Casimir bounds for Mn₁₃ as a polyhedron of 2 triangles, 7 quadrilaterals and 2 pentagons

All 13 sites are Mn³⁺ (s = 2). H = Σ J Sᵢ·Sⱼ over 22 bonds (model values, cm⁻¹):
J = 20 on 1–2, 4–5, 10–11, 12–13
J = 12 on the path 5–6–…–10, 1–3, 1–7, 2–3, 2–8, 3–4, 3–5, 4–9, 6–9, 6–13, 7–12, 8–11, 10–13, 11–12
Bound E₀, the lowest of its 1.2×10⁹ energies, by splitting H into solvable pieces.

Bounds are rounded outwards (lower ones down, upper ones up). Gaps, the slack and its shares come from the printed numbers.

If H is a sum of pieces, E₀ is at least the sum of their lowest eigenvalues. S(A) sums the spins on the sites A, so S(A)² = Σ s(s+1) + 2Σ Sᵢ·Sⱼ. Two such spins of sizes a and b, coupled to c (written a ⊗ b → c), have S(A)·S(B) = [c(c+1) − a(a+1) − b(b+1)]/2. Images are under the 4 symmetries generated by (1 2)(4 5)(6 9)(7 8)(10 13)(11 12) and (1 4)(2 5)(6 8)(7 9)(10 12)(11 13).

Minimizing each bond, E₀ ≥ −4×20×2×(2 + 1) − 18×12×2×(2 + 1) = −1776. That would need S₃·S(1,2,4,5) = −4×6 = −24, below its minimum −18.

A star is a site with some of its neighbours. A linear program shares the couplings among stars:
  2 S₃·S(1,2,4,5) ≥ −2×2×(8 + 1) = −36
  6 S₆·S(5,7,9,13) ≥ −6×2×(8 + 1) = −108; likewise S₇·S(1,6,8,12), S₈·S(2,7,9,11) and S₉·S(4,6,8,10)
  6 S₁·S(2,3,7) ≥ −6×2×(6 + 1) = −84; likewise S₂·S(1,3,8), S₄·S(3,5,9) and S₅·S(3,4,6)
  6 S₁₀·S(9,11,13) ≥ −6×2×(6 + 1) = −84; likewise S₁₁·S(8,10,12), S₁₂·S(7,11,13) and S₁₃·S(6,10,12)
  4 S₁·S(2,3) ≥ −4×2×(4 + 1) = −40; likewise S₂·S(1,3), S₄·S(3,5) and S₅·S(3,4)
  8 S₁₀·S₁₁ ≥ −8×2×(2 + 1) = −48; likewise S₁₂·S₁₃
Pairs in several pieces get their full J: 2×6 + 2×4 = 20 on 1–2; 6 + 4 + 2 = 12 on 1–3; 2×6 = 12 on 1–7, 6–7, 6–9, 6–13, 10–13; 8 + 2×6 = 20 on 10–11 (and pairs equivalent by symmetry). So E₀ ≥ −36 − 4×108 − 4×84 − 4×84 − 4×40 − 2×48 = −1396. No weights do better: ⟨Sᵢ·Sⱼ⟩ = −5.5 on 1–2, 4–5; −4.5 on 1–3, 2–3, 3–4, 3–5; −4 on 1–7, 2–8, 4–9, 5–6, 6–9, 6–13, 7–8, 7–12, 8–11, 9–10, 10–13, 11–12; −6 on 6–7, 8–9, 10–11, 12–13 obeys all such inequalities at this energy. But it makes S(1,2,3)² = 18 + 2×(−5.5 − 2×4.5) = −11, below its minimum 0.

Adding triangles:
  6 S₆·S(5,7,9) ≥ −6×2×(6 + 1) = −84; likewise S₇·S(1,6,8), S₈·S(2,7,9) and S₉·S(4,6,8)
  6 S₁₀·S(9,11,13) ≥ −6×2×(6 + 1) = −84; likewise S₁₁·S(8,10,12), S₁₂·S(7,11,13) and S₁₃·S(6,10,12)
  4 S₁·S(2,7) ≥ −4×2×(4 + 1) = −40; likewise S₂·S(1,8), S₄·S(5,9) and S₅·S(4,6)
  6 S(1,2,3)² ≥ 0; likewise S(3,4,5)²
  2 S₆·S(5,13) ≥ −2×2×(4 + 1) = −20; likewise S₇·S(1,12), S₈·S(2,11) and S₉·S(4,10)
  4 S₁₀·S(9,11) ≥ −4×2×(4 + 1) = −40; likewise S₁₁·S(8,10), S₁₂·S(7,13) and S₁₃·S(6,12)
Pairs in several pieces get their full J: 12 + 2×4 = 20 on 1–2; 6 + 4 + 2 = 12 on 1–7, 6–13; 2×6 = 12 on 6–7, 6–9, 10–13; 2×6 + 2×4 = 20 on 10–11 (and pairs equivalent by symmetry). Subtract the squares' s(s+1) terms, 36×6 = 216. So E₀ ≥ −4×84 − 4×84 − 4×40 − 4×20 − 4×40 − 216 = −1288. Bicliques such as S(1,8)·S(2,7) gain nothing.

S(A)², S(B)² and S(A)·S(B) commute, so mixed pieces are solvable too, bonded or not:
  6 S₆·S(5,7,9,13) ≥ −6×2×(8 + 1) = −108; likewise S₇·S(1,6,8,12), S₈·S(2,7,9,11) and S₉·S(4,6,8,10)
  6 S₁·S(2,3,7) + S(2,3,7)² is least at 2 ⊗ 6 → 4: 6×(−14) + 42 = −42 [4 images]
  6 S₁₀·S(9,11,13) ≥ −6×2×(6 + 1) = −84; likewise S₁₁·S(8,10,12), S₁₂·S(7,11,13) and S₁₃·S(6,10,12)
  4 S₃·S(1,2) + 4 S(1,2)² is least at 2 ⊗ 1 → 1: 4×(−3) + 4×2 = −4 [2 images]
  −2 S₁·S₈ ≥ −2×2×2 = −8; likewise S₂·S₇, S₄·S₆ and S₅·S₉
  −2 S₃·S₆ ≥ −2×2×2 = −8; likewise S₃·S₇, S₃·S₈ and S₃·S₉
  8 S₁₀·S₁₁ ≥ −8×2×(2 + 1) = −48; likewise S₁₂·S₁₃
Pairs in several pieces get their full J: 8 + 2×6 = 20 on 1–2, 10–11; 6 + 4 + 2 = 12 on 1–3; 2×6 = 12 on 1–7, 6–7, 6–9, 6–13, 10–13; 2 − 2 = 0 on 1–8, 3–6 (and pairs equivalent by symmetry). Subtract the squares' s(s+1) terms, 28×6 = 168. So E₀ ≥ −4×108 − 4×42 − 4×84 − 2×4 − 4×8 − 4×8 − 2×48 − 168 = −1272.

Any state's mean energy bounds E₀ from above. A collinear state with 2, 5, 7, 9, 11, 13 down frustrates 1–3, 3–4 and gives −4×80 − 16×48 + 2×48 = −992. In a coupled state Sᵢ acts as gᵢS(A) (projection theorem), with g = 1 at first. Joining A to B adds the energy K times the product S(A)·S(B), where K = Σ J gᵢgⱼ over the bonds between them:
  Align S(1,6) to 4: g = 1/2.
  Align S(2,5) to 4: g = 1/2.
  Align S(8,12) to 4: g = 1/2.
  Align S(11,13) to 4: g = 1/2.
  S(2,5) with S₃, 4 ⊗ 2 → 4: product (20 − 20 − 6)/2 = −3, K = 2×12×(1/2) = 12, energy −36; g scales by (20 − 3)/20 = 17/20 and 3/20.
  S(2,3,5) with S₉, 4 ⊗ 2 → 6: product (42 − 20 − 6)/2 = 8, K = 0, energy 0; g scales by (20 + 8)/42 = 2/3 and 1/3.
  S(2,3,5,9) with S₄, 6 ⊗ 2 → 4: product (20 − 42 − 6)/2 = −14, K = 12×(1/10) + 20×(17/60) + 12×(1/3) = 163/15, energy −2282/15; g scales by (42 − 14)/20 = 7/5 and −2/5.
  S(2,3,4,5,9) with S(11,13), 4 ⊗ 4 → 8: product (72 − 20 − 20)/2 = 16, K = 0, energy 0; g scales by 1/2 and 1/2.
  S(2,3,4,5,9,11,13) with S₁₀, 8 ⊗ 2 → 6: product (42 − 72 − 6)/2 = −18, K = 12×(7/30) + 20×(1/4) + 12×(1/4) = 10.8, energy −194.4; g scales by (72 − 18)/42 = 9/7 and −2/7.
  S(2,3,4,5,9,10,11,13) with S₇, 6 ⊗ 2 → 8: product (72 − 42 − 6)/2 = 12, K = 0, energy 0; g scales by (42 + 12)/72 = 3/4 and 1/4.
  S(1,6) with S(2,3,4,5,7,9,10,11,13), 4 ⊗ 8 → 4: product (20 − 20 − 72)/2 = −36, K = 20×(153/800)×(1/2) + 12×(27/400)×(1/2) + 2×12×(1/4)×(1/2) + 12×(153/800)×(1/2) + 12×(9/40)×(1/2) + 12×(27/112)×(1/2) = 6483/700, energy −58347/175; g scales by (20 − 36)/20 = −4/5 and 9/5.
  S(1…7,9,10,11,13) with S(8,12), 4 ⊗ 4 → 0: product (0 − 20 − 20)/2 = −20, K = 12×(1377/4000)×(1/2) + 2×12×(9/20)×(1/2) + 12×(81/200)×(1/2) + 2×12×(243/560)×(1/2) + 20×(243/560)×(1/2) = 272187/14000, energy −272187/700.
So E₀ ≤ −36 − 2282/15 − 194.4 − 58347/175 − 272187/700 = −66287/60, with S = 0.

method | certified E₀ | relative gap to −1164.0
22 bonds | ≥ −1776.0 | 53%
+ 87 stars | ≥ −1396.0 | 20%
+ 2 triangles | ≥ −1288.0 | 11%
+ 8 bicliques | ≥ −1288.0 | 11%
24 pieces as above | ≥ −1272.0 | 9.3%
best mixed pieces found on pairs, ≤ 6 connected sites, stars or bicliques (0.3 s) | ≥ −1242.7 | 6.8%
SDP, ⟨O†O⟩ ≥ 0 for O linear in the spins (24 moments, <0.1 s) | ≥ −1522.5 | 31%
SDP, O quadratic (837 moments, 1 s) | ≥ −1170.4 | 0.55%
collinear | ≤ −992.0 | 15%
coupled | ≤ −1104.7 | 5.1%
matrix-product state (80 multiplets kept, S = 0, 2 s) | ≤ −1164.0 | 0

Uncertified ⟨Sᵢ·Sⱼ⟩, averaged over images, in the matrix-product state (coupled state in brackets): −4.34 (−3.70) on 1–2, −1.50 (−1.40) on 1–3, −4.21 (−4.01) on 1–7, −4.33 (−4.28) on 6–7, −4.39 (−4.28) on 6–9, −4.32 (−4.34) on 6–13, −4.86 (−4.42) on 10–11, −4.38 (−4.42) on 10–13. The last split's slack, −1164 + 1272 = 108, divides among its pieces by how far their means in that state (from unrounded correlations) exceed their minima:
piece | mean | minimum | share with images
−2 S₃·S₆ | −0.2 | −8 | 29%
8 S₁₀·S₁₁ | −38.9 | −48 | 17%
6 S₆·S(5,7,9,13) | −103.5 | −108 | 17%
6 S₁·S(2,3,7) + S(2,3,7)² | −37.9 | −42 | 15%
6 S₁₀·S(9,11,13) | −81.4 | −84 | 10%
4 S₃·S(1,2) + 4 S(1,2)² | 1.2 | −4 | 10%
−2 S₁·S₈ | −7.24 | −8 | 3%
Rounding makes the shares total 101%.